Ground state of 7 particles with the Coulomb repulsion 1/r in a hard-walled disc

7 identical classical particles are confined to the disc ρ ≤ 1 in 2 dimensions. Each of the 21 pairs adds v = 1/r, with r the straight-line distance. Enclose the lowest energy E₀ over all configurations.

Bounds are rounded outwards (lower ones down, upper ones up). Gaps come from the printed bounds.

The tangent in r² at r = 1.53 gives v ≥ 0.98039 − 0.13961r² (rounded outwards). All points lie in a ball of squared radius 1, so Σ_pairs r² ≤ 49, and E₀ ≥ 13.74. A regular 7-gon at ρ = 1 has the distances 0.868, 1.564, 1.95. Unrounded, they give v = 1.152382, 0.6395240, 0.5128584, so E₀ ≤ 16.13336.

The best of 600 numerical descents (7 mirror lines), with its particles grouped by ρ, and with distances and energies from the unrounded positions:
particles | ρ | azimuths φ (°) | nearest r | Σv within
7 | 1 | 0 51 103 154 206 257 309 | 0.868 | 16.133354
The total, verified and rounded up, gives E₀ ≤ 16.13336.

Let K(x, x′) = Σ_m K_m(ρ, ρ′) cos m(φ − φ′). If each K_m is a positive semidefinite form in a few functions of ρ, then Σ_ij K, with i = j included, is a sum of squares. Subtracting it and sharing the one-body terms among the pairs gives E₀ ≥ 21 min [v − 2K(x, x′) + W(x) + W(x′)] with W = −K(x, x)/6. With functions adapted to the trial configuration above, a semidefinite program picks K at sampled positions, and the minimum is then bounded rigorously on small cells that cover all positions. Its dual, the relaxed optimum, is a pair distribution that no configuration need have. The table gives its (uncertified) particle count and mean ρ. Gaps are relative to 7a|v′(a)| = 8.06, with a = 0.868 the median nearest distance.
functions for m = 0, 1, … | relaxed optimum | lower bound | gap | seconds
2 1 1 | 7 at 1 | 15.137 | 12% | 6.6
3 2 1 1 | 7 at 1 | 15.783 | 4.3% | 7.4
4 2 2 2 1 1 1 | 7 at 1 | 16.13280 | 0.0069% | 8.4

A harmonic costs nothing on a thin ring where its own sum vanishes. On the trial's largest row, the unrounded angles give Σ_ij cos m(φ − φ′) = 0 for m = 1 to 6. Most of the best kernel's gap of 0.00056 is lost in passing from sampled positions to whole cells.

In all, 16.13280 ≤ E₀ ≤ 16.13336, a gap of 0.0069% against the tangent's 30%.